Sum-rule bounds on the Van Vleck susceptibility of beryllium oxide

Beryllium oxide, BeO, has a bond of 1.33 Å, with z pointing from Be to O. Ĥ is the Coulomb Hamiltonian of 8 electrons (4 more are frozen) in 8 orbitals: 3σ² 4σ² 1π⁴ of Hartree–Fock (RHF) in aug-cc-pVDZ, and the 4 virtual combinations spanning their coupled response to a magnetic field along x. Its rounded integrals define a finite-basis problem, not the continuum one. Energies are in Eh, with totals counted from E(RHF) = −89.420 Eh. The Fock levels are 3σ −1.158 (80% on O), 4σ −0.464 (95% on O), 1π −0.390 (80% on O), v₁ 0.045 (99% on Be), v₂ 0.287 (79% on Be), v₃ 1.235 and v₄ 1.558. Percentages are uncertified weights of orbitals on atoms and, below, of vectors in excitations i → a of the RHF determinant (only the largest are listed).

ψ is the lowest of 480 ¹A₁ states (in C₂v). An excited state n, at ω above it, has strength s = |⟨n|L_x|ψ⟩|², with the electrons' angular momentum taken about the centre of nuclear charge. Bound ξ_xx = ½Σs/ω in atomic units, from the sums m_k = Σsωᵏ, which are expectation values in ψ, and a sharp floor under ω. Bounds are rounded outwards. Widths are taken from the printed bounds; other table entries, intermediate steps and diagnostics use unrounded values.

L_x takes ψ into 444 excited ¹B₂ states, as 49% 4σ → v₂, 24% 1π → v₄ and 12% 1π → v₁. The lowest (93% 1π → v₁) has ω ≥ Δ = 0.140. Both ψ and Δ come from an untimed diagonalization, and are then verified. The sums are m₀ = 2.10558, m₁ = 1.86390, m₂ = 2.54221 and m₃ = 4.09459. Putting every ω at Δ gives Unsöld's ξ_xx ≤ ½m₀/Δ = 1.0528/0.140 ≈ 7.52. The mean is a₁ = m₁/m₀ = 0.88522, so by convexity ξ_xx ≥ 1.0528/0.88522 ≈ 1.18. With the variance b₁² = m₂/m₀ − a₁² ≈ 0.42375, the worst case is a 2×2 matrix with elements a₁, b₁ and a* that has one level at Δ. That needs a* = 0.140 + 0.42375/(0.88522 − 0.140) ≈ 0.7086, so ξ_xx ≤ 1.0528/(0.88522 − 0.42375/0.7086) ≈ 3.67. From m₃ the true element is a₂ ≈ 1.182, and 1.0528/(0.88522 − 0.42375/1.182) ≈ 1.99 is a lower bound again. In general the sums through m_2k fix k Lanczos steps, and ξ_xx = ½m₀/(a₁ − b₁²/(a₂ − b₂²/…)). As the derivatives of 1/ω alternate in sign, this is too low when cut off after a_k (Gauss), and too high when closed by the a* that puts a pole at Δ (Radau):
k | a_k | b_k | a* | ξ_xx ≥ | ≤ | width/middle
1 | 0.8852 | 0.6510 | 0.7086 | 1.18 | 3.67 | 103%
2 | 1.182 | 0.4738 | 0.6145 | 1.99 | 2.88 | 37%
3 | 2.395 | 1.211 | 0.9635 | 2.12 | 2.47 | 15%
4 | 2.172 | 1.270 | 1.474 | 2.18 | 2.37 | 8.4%
5 | 2.309 | 1.445 | 2.639 | 2.23 | 2.35 | 5.2%
6 | 3.671 | 1.571 | 2.531 | 2.286 | 2.336 | 2.2%
7 | 3.575 | 1.734 | 3.021 | 2.313 | 2.334 | 0.90%
8 | 4.276 | 2.057 | 3.510 | 2.3252 | 2.3333 | 0.35%
9 | 4.600 | 2.043 | 3.969 | 2.3304 | 2.3331 | 0.12%

The 9 steps take 3 ms. At k = 2, Gauss puts the rounded strengths 1.287 at 0.366 and 0.819 at 1.701, and Radau 0.582 at 0.140, 0.901 at 0.721 and 0.622 at 1.821. The uncertified spectrum's main lines are 0.205 at 0.141 (93% 1π → v₁), 0.965 at 0.372 (93% 4σ → v₂) and 0.575 at 1.557 (90% 1π → v₄). Radau's pole at Δ gives 72% of its bound, and the real level 31% of ξ_xx. The upper side has 62% of the unrounded slack.

For comparison, coupled Hartree–Fock with all electrons and all of aug-cc-pVDZ gives ξ_xx = 2.57 (uncertified).

Changing Be–O from 1.33 Å, with new orbitals:
Be–O | Δ | m₀ | a₁ | b₁ | ξ_xx at k = 1 | at k = 9
1.20 Å | 0.140 | 2.137 | 0.7987 | 0.623 | [1.33, 4.02] | [2.5009, 2.5023]
1.60 Å | 0.041 | 1.707 | 1.297 | 0.616 | [0.658, 4.469] | [2.13, 2.27]

So ξ_xx falls at each step from 1.20 Å to 1.60 Å.